Contact forces on a line: energy bounds for AABBC with masses 1 : 2 : 2

Particles on a continuous line, at zero total momentum, have H = Σpᵢ²/2mᵢ − Σgᵢⱼ δ(xᵢ − xⱼ), with ħ = 1, masses m_A = 1, m_B = 2 and m_C = 2, and couplings g_AA = 1, g_AB = 4, g_AC = 3, g_BB = −1 and g_BC = 2. Like particles are bosons. Bound the bottom E of the spectrum of AABBC, and test its stability.

Bounds given as decimals are rounded outwards (lower ones down, upper ones up), and decimal values of ε down. Percentages come from the printed numbers.

Pairs. If the kinetic energy is shared out as Σaᵢⱼpᵢⱼ², with pᵢⱼ conjugate to xᵢ − xⱼ, each attractive pair contributes at least −g²/4a. With μ the reduced mass, the naive a = 1/(8μ) drops the pairs' overall motion, and Hall and Post's a = (mᵢ + mⱼ)/(2μΣm) does not. Their optimized version also mixes spectators' momenta into each pᵢⱼ (particles are numbered alphabetically). Percentages are gaps to the best upper bound, relative to its size.
The attractive pairs AA, AB, AC and BC get a = (1/4, 3/16, 3/16, 1/8) and E ≥ −1 + 4 × (−64/3) + 2 × (−12) + 2 × (−8) = −379/3 (147%), or a = (1/4, 9/32, 9/32, 1/4) and E ≥ −1 + 4 × (−128/9) + 2 × (−8) + 2 × (−4) = −737/9 (60%). With p₁₂ = (p₁ − p₂)/2, p₁₃ = (p₁ − p₃)/2 − (7/54)p₂ − (2/135)p₄ − (19/270)p₅, p₁₅ = (p₁ − p₅)/2 − (33/274)p₂ − (17/274)(p₃ + p₄) and p₃₅ = (p₃ − p₅)/2 + (1/118)(p₁ + p₂) − (13/236)p₄, the shares can be a = (0.11719, 0.40606, 0.31029, 0.19077), rounded down, and E ≥ −66.53 (30%).

Orderings. Cut space into the orderings of the particles, and split each contact's g into shares y and y′ for the two orderings that meet there. In one ordering, give the particles numbers u that step up by y from left to right. Completing the squares |∂ᵢΨ + 2mᵢuᵢΨ|², with Σmu shifted to 0, absorbs those shares and leaves the energy ε = −2[Σmu² − (Σmu)²/Σm], so E ≥ min ε. One choice is y = g/2. Another is Barta's, 2mᵢuᵢ = −∂ᵢ ln ψ for ψ = exp(−Σκᵢⱼ|xᵢ − xⱼ|) with κ = μg, and then ε is ψ's local energy. Mirror images are counted together.
Here κ = 1/2 (AA), 8/3 (AB), 2 (AC), −1 (BB) and 2 (BC).
ordering | ε for y = g/2 | 2mu from ψ | its ε
AABBC | −279/16 | −47/6, −41/6, 13/3, 7/3, 8 | −913/12
AABCB | −639/16 | −47/6, −41/6, 13/3, 4, 19/3 | −291/4
AACBB | −279/16 | −47/6, −41/6, 0, 25/3, 19/3 | −977/12
ABABC | −99 | −47/6, −1, −3/2, 7/3, 8 | −593/12
ABACB | −82 | −47/6, −1, −3/2, 4, 19/3 | −553/12
ABBAC | −711/16 | −47/6, −1, −3, 23/6, 8 | −2035/36
ABBCA | −18 | −47/6, −1, −3, 4, 47/6 | −2443/36
ABCAB | −1159/16 | −47/6, −1, 0, 5/2, 19/3 | −529/12
ABCBA | −44 | −47/6, −1, 0, 1, 47/6 | −2227/36
ACABB | −207/4 | −47/6, −4, −17/6, 25/3, 19/3 | −793/12
ACBAB | −1295/16 | −47/6, −4, 3, 5/2, 19/3 | −601/12
BAABC | −1159/16 | −19/3, −5/2, −3/2, 7/3, 8 | −1139/36
BAACB | −927/16 | −19/3, −5/2, −3/2, 4, 19/3 | −1019/36
BABAC | −515/4 | −19/3, −5/2, −3, 23/6, 8 | −155/4
BACAB | −107 | −19/3, −5/2, 0, 5/2, 19/3 | −947/36
BBAAC | −639/16 | −19/3, −25/3, 17/6, 23/6, 8 | −219/4
Halving is limited by BABAC, where u = (0, 2, 4, 6, 15/2) and E ≥ −2[369/2 − 31²/8] = −515/4 (151%). Barta's choice is limited by AACBB, and gives E ≥ −977/12 (59%).

Best shares. Maximizing min ε, with y + y′ ≥ g at each contact, is a convex problem, whose solution is rounded here. The last column compares its multipliers with the orderings' probabilities in the best one-term trial state, each rounded so that they add up to 1.
ordering | y | ε | probability
AABBC | 0.5, 3.64, −0.5, 1.34 | −52.00 | 0.063 / 0.055
AABCB | 0.5, 3.38, 0.34, 0.66 | −52.18 | 0.070 / 0.060
AACBB | 0.5, 2.73, 1.66, −0.5 | −52.16 | 0.060 / 0.048
ABABC | 2.81, 0.36, 1.45, 1.18 | −52.14 | 0.069 / 0.072
ABACB | 2.63, 0.62, 1.56, 0.82 | −52.19 | 0.074 / 0.079
ABBAC | 3.15, −0.5, 2.55, 0.45 | −52.15 | 0.070 / 0.066
ABBCA | 3.3, −0.5, 1.53, 2.55 | −52.21 | 0.088 / 0.077
ABCAB | 2.79, 0.68, 1.44, 0.93 | −52.10 | 0.081 / 0.086
ABCBA | 3.07, 0.47, 0.47, 3.07 | −51.90 | 0.050 / 0.046
ACABB | 2.22, 0.27, 2.79, −0.5 | −52.10 | 0.062 / 0.052
ACBAB | 2.42, 1.32, 1.21, 0.7 | −52.01 | 0.073 / 0.072
BAABC | 1.19, 0.5, 1.88, 1.04 | −51.99 | 0.053 / 0.067
BAACB | 1.37, 0.5, 1.8, 0.96 | −51.97 | 0.055 / 0.074
BABAC | 0.85, 1.01, 2.12, 0.58 | −52.09 | 0.056 / 0.062
BACAB | 1.21, 1.2, 1.2, 1.21 | −52.23 | 0.030 / 0.040
BBAAC | −0.5, 2.99, 0.5, 0.78 | −52.02 | 0.046 / 0.044
So E ≥ −52.23, and with six decimals in y, E ≥ −52.10 (1.7%, 0.1 s).

Upper bounds. The state exp(−Σ c × gap between neighbours) is continuous if each rate c depends only on the two groups that the gap separates, and an ordering then has weight Π1/c, as does its mirror image.
Barta's ψ has c = 47/6 (A|ABBC), 19/3 (B|AABC), 8 (C|AABB), 44/3 (AA|BBC), 53/6 (AB|ABC), 71/6 (AC|ABB), 44/3 (BB|AAC) and 31/3 (BC|AAB), and the weighted mean of its ε gives E ≤ −49.19. Rates (7.2, 7.7, 8.4, 13, 10, 12, 14, 11) give −50.81, and a sum of six such terms gives −51.25 (9.8 s).

Result. The same method bounds the fragments, whose energies are the break-up thresholds. For the whole cluster, −52.10 ≤ E ≤ −51.25. The thresholds obey E(AABC) ≥ −28.86, E(AABB) ≥ −27.26, E(ABBC) ≥ −24.44 and E(ABC) + E(AB) ≥ −19.05, and the rest are no lower than the last, so AABBC is stable by at least 22.